Bounding H² instead of H: four Pauli strings on two qubits

Each site has a spin ½ with Pauli matrices X, Y, Z, and a string is a product of these. Enclose the lowest eigenvalue E₀ of
  (a) H = 3Z₂ − Y₁X₂ + 2X₁Z₂ − 2X₁Y₂
  (b) H = −2Z₂ + 2Y₁X₂ + X₁Z₂ + X₁Y₂
  (c) H = −Z₂ + Y₁X₂ + X₁Z₂ + 3X₁Y₂

Bounds are rounded outwards (lower ones down, upper ones up). Percentages come from the rounded numbers as printed.

(a) A sum Σ aP of mutually anticommuting strings squares to Σ a², so it is at least −√(Σ a²). Splitting the terms into such groups,
  −Y₁X₂ + 3Z₂ ≥ −√(1 + 9) = −√10
  2X₁Z₂ − 2X₁Y₂ ≥ −√(4 + 4) = −2√2
and E₀ ≥ −2√2 − √10 ≥ −5.9908.

In H², only commuting pairs leave cross terms:
  2(3Z₂)(2X₁Z₂) = 12X₁
  2(−Y₁X₂)(2X₁Z₂) = 4Z₁Y₂
  2(−Y₁X₂)(−2X₁Y₂) = 4Z₁Z₂
So H² = 18 + 12X₁ + 4Z₁Y₂ + 4Z₁Z₂.

Grouping again,
  12X₁ + 4Z₁Z₂ + 4Z₁Y₂ ≤ √(144 + 16 + 16) = 4√11
Thus H² ≤ 18 + 4√11 and E₀ ≥ −5.5917.

For an upper bound, take the state (unnormalized, with Z = 1 on ↑):
  −2i|↑↑⟩ + 5|↑↓⟩ + 6|↓↓⟩ on sites 1 and 2, with ⟨Z₂⟩ = −57/65, ⟨X₁Y₂⟩ = ⟨Y₁X₂⟩ = 24/65, ⟨X₁Z₂⟩ = −12/13
This gives ⟨H⟩ = 3·(−57/65) − 24/65 + 2·(−12/13) − 2·(24/65) = −363/65 ≤ −5.5846.

Hence −5.5917 ≤ E₀ ≤ −5.5846, a gap of 0.13% of the trial energy's depth below the spectrum's mean (at 0). Numerically (uncertified) E₀ ≈ −5.59165, so the upper bound has over 99% of the slack.

(b) Grouping the terms,
  2Y₁X₂ − 2Z₂ ≥ −√(4 + 4) = −2√2
  X₁Z₂ + X₁Y₂ ≥ −√(1 + 1) = −√2
and E₀ ≥ −3√2 ≥ −4.2427.

The cross terms are
  2(−2Z₂)(X₁Z₂) = −4X₁
  2(2Y₁X₂)(X₁Z₂) = −4Z₁Y₂
  2(2Y₁X₂)(X₁Y₂) = 4Z₁Z₂
So H² = 10 − 4X₁ − 4Z₁Y₂ + 4Z₁Z₂.

Grouping again,
  −4X₁ + 4Z₁Z₂ − 4Z₁Y₂ ≤ √(16 + 16 + 16) = 4√3
Thus H² ≤ 10 + 4√3 and E₀ ≥ −4.1144.

For an upper bound, take the state:
  6|↑↑⟩ − i|↑↓⟩ − 3|↓↑⟩ − 3i|↓↓⟩ on sites 1 and 2, with ⟨Z₂⟩ = 7/11, ⟨X₁Y₂⟩ = −6/11, ⟨X₁Z₂⟩ = ⟨Y₁X₂⟩ = −42/55
This gives ⟨H⟩ = −2·(7/11) + 2·(−42/55) − 42/55 − 6/11 = −226/55 ≤ −4.1090.

Hence −4.1144 ≤ E₀ ≤ −4.1090, a gap of 0.13% of the trial energy's depth below the spectrum's mean (at 0). Numerically E₀ ≈ −4.11439, so the upper bound has over 99% of the slack.

(c) Grouping the terms,
  Y₁X₂ − Z₂ ≥ −√(1 + 1) = −√2
  X₁Z₂ + 3X₁Y₂ ≥ −√(1 + 9) = −√10
and E₀ ≥ −√2 − √10 ≥ −4.5765.

The cross terms are
  2(−Z₂)(X₁Z₂) = −2X₁
  2(Y₁X₂)(X₁Z₂) = −2Z₁Y₂
  2(Y₁X₂)(3X₁Y₂) = 6Z₁Z₂
So H² = 12 − 2X₁ − 2Z₁Y₂ + 6Z₁Z₂.

Grouping again,
  −2X₁ + 6Z₁Z₂ − 2Z₁Y₂ ≤ √(4 + 36 + 4) = 2√11
Thus H² ≤ 12 + 2√11 and E₀ ≥ −4.3167.

For an upper bound, take the state:
  4|↑↑⟩ − |↓↑⟩ − 3i|↓↓⟩ on sites 1 and 2, with ⟨Z₂⟩ = 4/13, ⟨X₁Y₂⟩ = ⟨Y₁X₂⟩ = −12/13, ⟨X₁Z₂⟩ = −4/13
This gives ⟨H⟩ = −4/13 − 12/13 − 4/13 + 3·(−12/13) = −56/13 ≤ −4.3076.

Hence −4.3167 ≤ E₀ ≤ −4.3076, a gap of 0.21% of the trial energy's depth below the spectrum's mean (at 0). Numerically E₀ ≈ −4.31662, so the upper bound has over 99% of the slack.